Weighted Anderson clusters for a spin-(5/2, ½) Heisenberg strip with two sites, one triangle and one square per cell

Each cell n ∈ ℤ has spins aₙ and bₙ of lengths 5/2 and ½ (ħ = 1), and

H = Σₙ [0.5 aₙ·bₙ − aₙ·bₙ₊₁ − bₙ·aₙ₊₁ + 0.25 aₙ·aₙ₊₂].

Bound the ground-state energy per cell, e, by sharing each coupling among its copies in a finite cluster, equally and then optimally.

Gaps come from the printed, rounded bounds.

If the translates of K add up to H, then e is at least K's lowest level. All bounds are verified and rounded outwards. On the consecutive sites a₁, b₁, a₂, b₂, a₃ (written a₁…a₃), equal shares give

K = (1/4) (a₁·b₁ + a₂·b₂ + a₁·a₃) − a₁·b₂ − (1/2) (b₁·a₂ + b₂·a₃).

The lowest sectors of K begin at −3.604 for total spin ½ (8 multiplets), −3.806 for 3/2 (16), −3.940 for 5/2 (21) and −3.621 for 7/2 (20). So e ≥ −3.940.

The lowest multiplet has ⟨a₁·b₁⟩ = −1.48 and ⟨a₂·b₂⟩ = −1.69; ⟨b₁·a₂⟩ = 1.23 and ⟨b₂·a₃⟩ = −0.99. To first order, moving part of a positive coupling to a copy with a higher mean, or of a negative coupling to a copy with a lower mean, raises the level. Optimizing and rounding gives

K = 0.25 a₁·b₁ + 0.25 a₂·b₂ − a₁·b₂ − b₂·a₃ + 0.25 a₁·a₃.

The lowest sectors of K begin at −3.291 for total spin ½, −3.237 for 3/2, −3.122 for 5/2 and −2.928 for 7/2. So e ≥ −3.291. This cluster's −3.283 in the table below uses the shares before rounding.

Matrix-product states of bond dimension χ give e ≤ −2.772 (χ = 2), −2.859 (χ = 4), −2.901 (χ = 8), −2.926 (χ = 16), −2.950 (χ = 32) and −2.985 (χ = 48). For 5 of the 7 clusters tried, picked by their results, the table has the lower bound with equal shares, that level's total spin, and the bound with optimized shares. A gap is the distance to −2.985 as a fraction of |e| ≈ 2.985.

cluster | spins | states | equal shares | total spin | gap | optimized | gap | time
a₁…a₃ | 5 | 864 | −3.940 | 5/2 | 32% | −3.283 | 10% | 0.05 s
a₁…b₃ | 6 | 1728 | −3.906 | 2 | 31% | −3.253 | 9.0% | 0.2 s
b₁…b₄ | 7 | 3456 | −4.071 | nearly degenerate | 36% | −3.253 | 9.0% | 0.4 s
a₁…a₄ | 7 | 10368 | −3.465 | ½ | 16% | −3.187 | 6.8% | 0.8 s
a₁…b₄ | 8 | 20736 | −3.707 | 0 | 24% | −3.182 | 6.6% | 1 s

So −3.182 ≤ e ≤ −2.985. The lower bound comes from the row a₁…b₄, by a separate certificate that is not printed. Optimized, a₁…a₃ already beats the −3.465 of seven spins with equal shares. On b₁…b₄ optimizing gains 0.818. With the rest kept equal, reweighting aₙ·bₙ alone recovers 11% of the unrounded gain; aₙ·bₙ₊₁ and bₙ·aₙ₊₁ alone, 99.9% (separate gains need not add up).

On a₁…b₄, the rounded shares below, listed from left to right, prove e ≥ −3.183. This cluster's −3.182 in the table above uses the shares before rounding. At the optimum, some state of the lowest level gives all copies of a term one mean. The means are uncertified.

term | copies' means at equal shares | new shares | common mean at the optimum | trial state
aₙ·bₙ | −1.46, −1.59, −1.59, −1.46 | 0.03, 0.22, 0.22, 0.03 | −1.629 | −1.564
aₙ·bₙ₊₁ | 0.60, −0.18, 1.19 | −0.51, −0.51, 0.02 | 0.323 | 0.439
bₙ·aₙ₊₁ | 1.19, −0.18, 0.60 | 0.02, −0.51, −0.51 | 0.323 | 0.441
aₙ·aₙ₊₂ | −7.52, −7.52 | 0.125, 0.125 | −6.885 | −5.295

With coupling J on aₙ·aₙ₊₂, the cluster a₁…a₃ has these rounded best shares. The upper bounds use χ ≤ 16.

J | equal-share bound | shares of aₙ·bₙ | bₙ·aₙ₊₁ | e ≥ | e ≤
0.125 | −3.014 | 0, 0.5 | 0, −1 | −2.669 | −2.542
0.375 | −4.949 | 0.5, 0 | 0, −1 | −4.195 | −3.641
0.5 | −5.983 | 0.5, 0 | 0, −1 | −5.214 | −4.456
0.75 | −8.086 | 0.5, 0 | 0, −1 | −7.268 | −6.151